Density-matrix bounds for 3-chlorocyclopropene (C₃H₃Cl) as its C1–C3 and C2–C3 bonds stretch, (6e, 6o)

The model geometry is Cs, with these bond lengths in Å: C1–C2 1.31; C1–C3, C2–C3 1.48; C3–Cl 1.79; C1–H1, C2–H2 1.06; C3–H3 1.08. Angles: Cl–C3–C1 119°, H3–C3–C1 124°, H1–C1–C3 145°. Dihedrals: C2–C3–C1–H1 177°, Cl–C3–C1–C2 about −106°, H3–C3–C1–C2 about 109°. From there C1–C3 and C2–C3 are set to r = 1.4, 1.48, 1.6, 1.8, 1.9, 2.1 and 2.3 Å, with the other exactly given coordinates fixed. At each point H is the Coulomb Hamiltonian of 6 electrons in the 6 natural orbitals of a ¹A′ CASSCF/6-31G solution, with 16 inner orbitals (12 a′, 4 a″) kept full. This finite model is defined by its integrals in double precision, and its lower bounds say nothing about the continuum.

Orbitals at 1.48 Å (Cs labels; main atomic weights):
1 (a′): σ(C2–C3, C1–C3); C1/C2 2p 54%, C3 2p 27%
2 (a″): mixed; C3 2p 57%, C1/C2 2p 32%
3 (a′): mixed; C1/C2 2p 95%
4 (a″): mixed; C1/C2 2p 100%
5 (a″): σ*(C2–C3, C1–C3); C1/C2 2p 46%, C3 2p 40%
6 (a′): σ*(C2–C3, C1–C3); C3 2s 28%, C1/C2 2p 26%, C3 2p 23%

E(r) is H's lowest singlet eigenvalue, in millihartree (mEh) from −574.650 hartree. The correlation energy will mean its depth below the restricted Hartree–Fock solution of H that is reached from Φ, the closed-shell determinant of these orbitals with most weight in that state. How do the lower bounds hold up along this path, and do MP2 or coupled cluster fall below them?

Energy bounds are rounded outwards (lower ones down, upper ones up), and MP2, CCSD and CCSD(T) energies towards E. The bounds' gaps, and the percentages that follow, come from the printed numbers.

⟨H⟩ is linear in the one- and two-electron density matrices (the moments), so its minimum under conditions that every state obeys is a lower bound, here certified in interval arithmetic. The minimizing moments are called the optimum. With annihilators a, occupations n = a†a and their total N, ⟨B†B⟩ ≥ 0 for any linear combination B of monomials aa (D), a†a† (Q) or a†a (G). For aaa (T1) or a†aa (T2), the three-electron terms cancel in ⟨B†B + BB†⟩ ≥ 0. The moments are spin-invariant, and obey the sum rules ⟨X(N − 6)⟩ = ⟨XS_z⟩ = 0 for X = 1 or a†a.

Full CI gives the trial state Ψ (¹A′), which is numerically exact, so the gaps below are the lower bounds' own slack.
r | natural occupations | weight of Φ | correlation energy | E ≤
1.4 Å | 1.98 1.97 1.92 0.08 0.03 0.02 | 0.94 | 74.9 | −66.726
1.48 Å | 1.98 1.97 1.92 0.08 0.03 0.02 | 0.93 | 81.3 | −81.684
1.6 Å | 1.97 1.95 1.92 0.08 0.05 0.03 | 0.92 | 91.4 | −78.729
1.8 Å | 1.94 1.92 1.91 0.09 0.08 0.06 | 0.89 | 110 | −41.626
1.9 Å | 1.93 1.91 1.89 0.10 0.09 0.08 | 0.87 | 120 | −17.601
2.1 Å | 1.90 1.88 1.82 0.16 0.14 0.10 | 0.82 | 142 | 30.300
2.3 Å | 1.89 1.82 1.70 0.24 0.24 0.11 | 0.73 | 166 | 70.89

Lower bounds, with each gap as a share of the correlation energy:
r | DQ | DQG | DQG+T1 | DQG+T1+T2
1.4 Å | −258.5 (256%) | −73.01 (8.4%) | −68.244 (2.0%) | −66.960 (0.31%)
1.48 Å | −302 (271%) | −88.80 (8.8%) | −83.521 (2.3%) | −82.013 (0.40%)
1.6 Å | −341 (287%) | −87.20 (9.3%) | −81.20 (2.7%) | −79.252 (0.57%)
1.8 Å | −391 (318%) | −52.65 (10%) | −45.63 (3.6%) | −42.613 (0.90%)
1.9 Å | −462 (370%) | −30.04 (10%) | −22.59 (4.2%) | −18.873 (1.1%)
2.1 Å | −553 (411%) | 14.91 (11%) | 23.01 (5.1%) | 28.410 (1.3%)
2.3 Å | −597 (402%) | 53.03 (11%) | 61.65 (5.6%) | 68.36 (1.5%)
mean seconds | 0.05 | 0.08 | 0.1 | 0.6

Next is the DQG optimum, uncertified. An eigenvalue is the least value of a condition's mean square over B with coefficients of norm 1 (– if above −10⁻⁵).
r | DQG gap | largest difference from Ψ's occupations | T1 eigenvalue | T2 eigenvalue | gap closed by T1
1.4 Å | 6.284 | 0.0050 | −0.0056 | −0.0083 | 76%
1.48 Å | 7.116 | 0.0061 | −0.0064 | −0.0099 | 74%
1.6 Å | 8.471 | 0.0076 | −0.0069 | −0.012 | 71%
1.8 Å | 11.024 | 0.013 | −0.0092 | −0.018 | 64%
1.9 Å | 12.439 | 0.017 | −0.012 | −0.022 | 60%
2.1 Å | 15.39 | 0.022 | −0.017 | −0.031 | 53%
2.3 Å | 17.86 | 0.027 | −0.021 | −0.038 | 48%

At 1.48 Å, Ψ has the leading weights |222000⟩ 0.932, |220200⟩ 0.035, |112011⟩ 0.0090 (digits are occupations of that point's natural orbitals, in order). The DQG optimum violates T1, for example on orbitals 1 [σ(C2–C3, C1–C3)], 2 [mixed] and 5, 6 [σ*(C2–C3, C1–C3)]. Take B₁ = a₆↑a₂↓a₂↑ and B₂ = a₅↑a₂↓a₁↑ (braces are anticommutators).
rounded mean of | Ψ | DQG
{B₁†, B₁} = n₂↑n₂↓n₆↑ + (1−n₂↑)(1−n₂↓)(1−n₆↑) = 1 − n₂↑ − n₂↓ − n₆↑ + n₂↑n₂↓ + n₂↑n₆↑ + n₂↓n₆↑ | 0.0121 | 0.0167
{B₂†, B₂} = n₁↑n₂↓n₅↑ + (1−n₁↑)(1−n₂↓)(1−n₅↑) | 0.0065 | 0.0017
{B₁†, B₂} = [n₂↓ + (1−n₂↓)]a†₂↑a†₆↑a₅↑a₁↑ = a†₂↑a†₆↑a₅↑a₁↑ | 0.0083 | 0.0086
In the last column the cross term's size exceeds the Cauchy–Schwarz limit √(0.0167×0.0017) = 0.0053. For B = B₁ − 2B₂, ⟨B†B + BB†⟩ = 0.0167 + 4×0.0017 − 4×0.0086 = −0.0109, against 0.0049 in Ψ. Alone, this 2×2 block gives E ≥ −88.42, closing 5.3% of the gap.

That optimum also violates T2, for example on orbitals 1 [σ(C2–C3, C1–C3)], 3, 4 [mixed] and 5 [σ*(C2–C3, C1–C3)]. Take B₁ = a†₄↓a₄↑a₁↓ and B₂ = a†₅↑a₄↑a₃↑.
rounded mean of | Ψ | DQG
{B₁†, B₁} = n₁↓n₄↑(1−n₄↓) + (1−n₁↓)(1−n₄↑)n₄↓ = n₄↓ + n₁↓n₄↑ − n₁↓n₄↓ − n₄↑n₄↓ | 0.0038 | 0.0023
{B₂†, B₂} = n₃↑n₄↑(1−n₅↑) + (1−n₃↑)(1−n₄↑)n₅↑ | 0.0013 | −0.0007
{B₁†, B₂} = −[n₄↑ + (1−n₄↑)]a†₁↓a†₅↑a₄↓a₃↑ = −a†₁↓a†₅↑a₄↓a₃↑ | 0.0003 | 0.0031
The last column's −0.0007 for B₂ is already impossible, and the cross term makes it worse. For B = B₁ − B₂, ⟨B†B + BB†⟩ = 0.0023 − 0.0007 − 2×0.0031 = −0.0046, against 0.0045 in Ψ. Alone, this 2×2 block gives E ≥ −88.68, closing 1.7% of the gap.

At 2.3 Å, where the DQG gap is largest in mEh, Ψ has the leading weights |222000⟩ 0.733, |211110⟩ 0.075, |220020⟩ 0.053. The DQG optimum violates T2, for example on orbitals 1, 3 [mixed], 4 [σ*(C2–C3, C1–C3)] and 6 [mixed]. Take B₁ = a†₃↓a₄↑a₁↑ and B₂ = a†₁↓a₆↑a₁↑.
rounded mean of | Ψ | DQG
{B₁†, B₁} = n₁↑(1−n₃↓)n₄↑ + (1−n₁↑)n₃↓(1−n₄↑) = n₃↓ − n₁↑n₃↓ + n₁↑n₄↑ − n₃↓n₄↑ | 0.100 | 0.065
{B₂†, B₂} = n₁↑(1−n₁↓)n₆↑ + (1−n₁↑)n₁↓(1−n₆↑) | 0.011 | 0.005
{B₁†, B₂} = −[n₁↑ + (1−n₁↑)]a†₁↓a†₄↑a₆↑a₃↓ = −a†₁↓a†₄↑a₆↑a₃↓ | −0.027 | −0.034
In the last column the cross term's size exceeds the Cauchy–Schwarz limit √(0.065×0.005) = 0.018. For B = B₁ + 2B₂, ⟨B†B + BB†⟩ = 0.065 + 4×0.005 − 4×0.034 = −0.051, against 0.036 in Ψ. Alone, this 2×2 block gives E ≥ 53.29, closing 1.5% of the gap.

That optimum also violates T1, for example on orbitals 1 [mixed], 2 [σ(C2–C3, C1–C3)], 4, 5 [σ*(C2–C3, C1–C3)] and 6 [mixed]. Take B₁ = a₆↑a₄↑a₁↓ and B₂ = a₅↑a₄↑a₂↓.
rounded mean of | Ψ | DQG
{B₁†, B₁} = n₁↓n₄↑n₆↑ + (1−n₁↓)(1−n₄↑)(1−n₆↑) = 1 − n₁↓ − n₄↑ − n₆↑ + n₁↓n₄↑ + n₁↓n₆↑ + n₄↑n₆↑ | 0.004 | 0.006
{B₂†, B₂} = n₂↓n₄↑n₅↑ + (1−n₂↓)(1−n₄↑)(1−n₅↑) | 0.005 | 0.001
{B₁†, B₂} = [n₄↑ + (1−n₄↑)]a†₁↓a†₆↑a₅↑a₂↓ = a†₁↓a†₆↑a₅↑a₂↓ | 0.001 | 0.012
In the last column the cross term's size exceeds the Cauchy–Schwarz limit √(0.006×0.001) = 0.002. For B = B₁ − B₂, ⟨B†B + BB†⟩ = 0.006 + 0.001 − 2×0.012 = −0.017, against 0.007 in Ψ. Alone, this 2×2 block gives E ≥ 53.18, closing 0.8% of the gap.

MP2, CCSD (iterated from the CISD amplitudes) and CCSD(T) are floating-point values for the same H, on the restricted Hartree–Fock solution that Φ relaxes to.
r | HOMO–LUMO gap (hartree) | MP2 | CCSD | CCSD(T)
1.4 Å | 0.64 | −44.6 | −66.40 | −66.567
1.48 Å | 0.64 | −57.4 | −81.29 | −81.48
1.6 Å | 0.64 | −51.0 | −78.19 | −78.42
1.8 Å | 0.61 | −7.5 | −40.60 | −40.97
1.9 Å | 0.59 | 20.3 | −16.16 | −16.65
2.1 Å | 0.47 | 77.9 | 33.1 | 32.02
2.3 Å | 0.38 | 135.7 | 75.9 | 73.1
All the values shown lie above the upper bounds, and so above E.

One point's lower bound and another's upper bound enclose E(2.3 Å) − E(1.48 Å), which the trial energies put at 152.574.
conditions | at least | at most | width over that
DQG | 53.03 − (−81.684) = 134.714 | 70.89 − (−88.80) = 159.69 | 16%
DQG+T1 | 61.65 − (−81.684) = 143.334 | 70.89 − (−83.521) = 154.411 | 7.3%
DQG+T1+T2 | 68.36 − (−81.684) = 150.044 | 70.89 − (−82.013) = 152.903 | 1.9%
DQG+T1 proves that 1.48 Å is the lowest of these points in this orbital space, whereas DQG cannot rule out 1.6 Å.